Order of two Bloch levels at Y in an orthorhombic lattice with space group Pcca

A particle in the infinite continuum has H = −∇² + V, with

V = C₁ − 1.5 C₂ − 0.6 C₃
C₁ = cos y
C₂ = cos x sin y sin z
C₃ = sin 2x sin y cos z

The coordinates are the phases bᵢ·r of the cell's reciprocal basis, so ∇² = ∂x² + 0.75∂y² + 1.25∂z², with energies in units of ħ²b₁²/2m. Reciprocal vectors G = (h, j, l) have integer entries, and |G|² = h² + 0.75j² + 1.25l².

At Bloch vector k = (0, 1/2, 0), sector A is even under (x, y, z) → (−x, −y, −z), (x, −y, z + π) and (x + π, y, −z). Sector B is even under (−x + π, y, z + π) and (−x, y, −z + π), and odd under (x, −y, z + π). Bound their lowest levels, E_A and E_B, and Δ = E_B − E_A.

Bounds are rounded outwards (lower ones down, upper ones up). Percentages, and bounds on Δ for this V, come from the printed numbers.

Term by term V ≥ −(1×1 + 1.5×1 + 0.6×1) = −3.1, and subdividing the cell proves V ≥ v = −1.81.

Sector A has symmetrized waves of kinetic energy 0.1875, 1.6875, 2.4375, …, of which nine are needed.

function | kinetic energy t | mean square
f₁ = cos(y/2) | 0.1875 | 1/2
f₂ = cos(3y/2) | 1.6875 | 1/2
f₃ = cos x sin(y/2) sin z | 2.4375 | 1/8
f₄ = cos x sin(3y/2) sin z | 3.9375 | 1/8
f₅ = cos(5y/2) | 4.6875 | 1/2
f₆ = sin 2x sin(y/2) cos z | 5.4375 | 1/8
f₇ = sin 2x sin(3y/2) cos z | 6.9375 | 1/8
f₈ = cos x sin(5y/2) sin z | 6.9375 | 1/8
f₉ = sin 2x sin(5y/2) cos z | 9.9375 | 1/8

C₁f₁ = (1/2) f₁ + (1/2) f₂
C₂f₁ = (1/2) f₃ + (1/2) f₄
C₃f₁ = (1/2) f₆ + (1/2) f₇
Vf₁ = 0.5 f₁ + 0.5 f₂ − 0.75 f₃ − 0.75 f₄ − 0.3 f₆ − 0.3 f₇
C₁f₂ = (1/2) f₁ + (1/2) f₅
C₂f₂ = −(1/2) f₃ + (1/2) f₈
C₃f₂ = −(1/2) f₆ + (1/2) f₉
Vf₂ = 0.5 f₁ + 0.75 f₃ + 0.5 f₅ + 0.3 f₆ − 0.75 f₈ − 0.3 f₉

So f₁ has energy θ = 0.1875 + 0.5 = 0.6875, and squared couplings (after normalization) w₂ = 0.5² = 0.25, w₃ = 0.75²/4 = 0.140625, w₄ = 0.75²/4 = 0.140625, w₆ = 0.3²/4 = 0.0225 and w₇ = 0.3²/4 = 0.0225. Orthogonal to f₁ and f₂, H ≥ t + v ≥ 2.4375 − 1.81 = 0.6275. So E = −0.01 is a lower bound if the Schur complement of H − E on f₁ and f₂ is nonnegative. Each other function lowers that by at most the product of its couplings over t + v − E, which leaves 1/2 × [[a, b], [b, c]], with
a = 0.6975 − 0.140625/0.6375 − 0.140625/2.1375 − 0.0225/3.6375 − 0.0225/5.1375 ≥ 0.4
c = 1.6975 − 0.140625/0.6375 − 0.25/2.8875 − 0.0225/3.6375 − 0.140625/5.1375 − 0.0225/8.1375 ≥ 1.354
|b| = |0.5 + 0.140625/0.6375 + 0.0225/3.6375| ≤ 0.727
As a > 0 and ac ≥ b², E_A ≥ −0.01. From above, f₁ + u f₂ has energy (0.6875 + u + 1.6875 u²)/(1 + u²), and u = −0.41 gives E_A ≤ 0.49.

Sector B starts at t = 0.1875, 1.6875, 2.4375, …, of which nine are needed.

function | t | mean square
g₁ = sin(y/2) | 0.1875 | 1/2
g₂ = sin(3y/2) | 1.6875 | 1/2
g₃ = cos x cos(y/2) sin z | 2.4375 | 1/8
g₄ = cos x cos(3y/2) sin z | 3.9375 | 1/8
g₅ = sin(5y/2) | 4.6875 | 1/2
g₆ = sin 2x cos(y/2) cos z | 5.4375 | 1/8
g₇ = sin 2x cos(3y/2) cos z | 6.9375 | 1/8
g₈ = cos x cos(5y/2) sin z | 6.9375 | 1/8
g₉ = sin 2x cos(5y/2) cos z | 9.9375 | 1/8

C₁g₁ = −(1/2) g₁ + (1/2) g₂
C₂g₁ = (1/2) g₃ − (1/2) g₄
C₃g₁ = (1/2) g₆ − (1/2) g₇
Vg₁ = −0.5 g₁ + 0.5 g₂ − 0.75 g₃ + 0.75 g₄ − 0.3 g₆ + 0.3 g₇
C₁g₂ = (1/2) g₁ + (1/2) g₅
C₂g₂ = (1/2) g₃ − (1/2) g₈
C₃g₂ = (1/2) g₆ − (1/2) g₉
Vg₂ = 0.5 g₁ − 0.75 g₃ + 0.5 g₅ − 0.3 g₆ + 0.75 g₈ + 0.3 g₉

Here θ = 0.1875 − 0.5 = −0.3125, and w₂ = 0.5² = 0.25, w₃ = 0.75²/4 = 0.140625, w₄ = 0.75²/4 = 0.140625, w₆ = 0.3²/4 = 0.0225 and w₇ = 0.3²/4 = 0.0225. Keeping g₁ and g₂, with E = −0.563 below 2.4375 − 1.81:
a = 0.2505 − 0.140625/1.1905 − 0.140625/2.6905 − 0.0225/4.1905 − 0.0225/5.6905 ≥ 0.0707
c = 2.2505 − 0.140625/1.1905 − 0.25/3.4405 − 0.0225/4.1905 − 0.140625/5.6905 − 0.0225/8.6905 ≥ 2.027
|b| = |0.5 − 0.140625/1.1905 − 0.0225/4.1905| ≤ 0.3766
As a > 0 and ac ≥ b², E_B ≥ −0.563. From above, g₁ + u g₂ has energy (−0.3125 + u + 1.6875 u²)/(1 + u²), and u = −0.24 gives E_B ≤ −0.430.

So far −1.053 ≤ Δ ≤ −0.42, which already puts B lower. Now let P project on a sector's n functions of least kinetic energy, listed above or not. Ritz's upper bound ignores the rest. Schur's lower bound keeps the couplings to them, but lowers V to −1.81 among them. Aronszajn's lowers W = V + 1.81 ≥ 0 to WP(PWP)⁻¹PW, and also bounds the second level, which Temple's inequality needs.

sector | n | Ritz (upper) | Schur | Aronszajn | Temple | (upper − best lower)/splitting | time
A | 1 | 0.69 | −0.41 | −0.30 | no bound | 125% | 5 ms
A | 3 | 0.329 | 0.266 | 0.270 | 0.160 | 7.5% | 4 ms
A | 7 | 0.309 | 0.282 | 0.284 | 0.223 | 3.2% | 6 ms
A | 17 | 0.2911 | 0.2896 | 0.2896 | 0.2814 | 0.19% | 6 ms
A | 39 | 0.289856 | 0.289844 | 0.289844 | 0.289703 | 0.0015% | 11 ms
B | 1 | −0.31 | −0.83 | −0.72 | −1.45 | 52% | 5 ms
B | 3 | −0.454 | −0.531 | −0.523 | −0.573 | 8.7% | 5 ms
B | 7 | −0.4941 | −0.5044 | −0.5041 | −0.5214 | 1.3% | 5 ms
B | 17 | −0.50168 | −0.50210 | −0.50209 | −0.50367 | 0.052% | 5 ms
B | 39 | −0.5020230 | −0.5020331 | −0.5020329 | −0.5021110 | 0.0013% | 9 ms

Hence −0.7918889 ≤ Δ ≤ −0.7918670, and B is lower. Among all the levels at this k (uncertified), E_A is band 2 and E_B is band 1.

First-order perturbation theory gives Δ = −1. Second order gives 0.6875 − 0.25/1.5 − 0.140625/2.25 − 0.140625/3.75 − 0.0225/5.25 − 0.0225/6.75 ≈ 0.413 for A, which is provably too high, by about 16% of |Δ|. For B it gives −0.3125 − 0.25/1.5 − 0.140625/2.25 − 0.140625/3.75 − 0.0225/5.25 − 0.0225/6.75 ≈ −0.587, which is provably too low, by about 11% of |Δ|.

By Hellmann–Feynman, ⟨C⟩ is a level's slope in that term's amplitude. The means in the converged states are uncertified, and the last column is proved.

term | mean in f₁ | in state A | in g₁ | in state B | Δ without the term
C₁ | 1/2 | −0.03 | −1/2 | −0.68 | [−0.000001, 0.000001]
C₂ | 0 | 0.22 | 0 | 0.09 | [−0.899, −0.898]
C₃ | 0 | 0.03 | 0 | 0.02 | [−0.797, −0.796]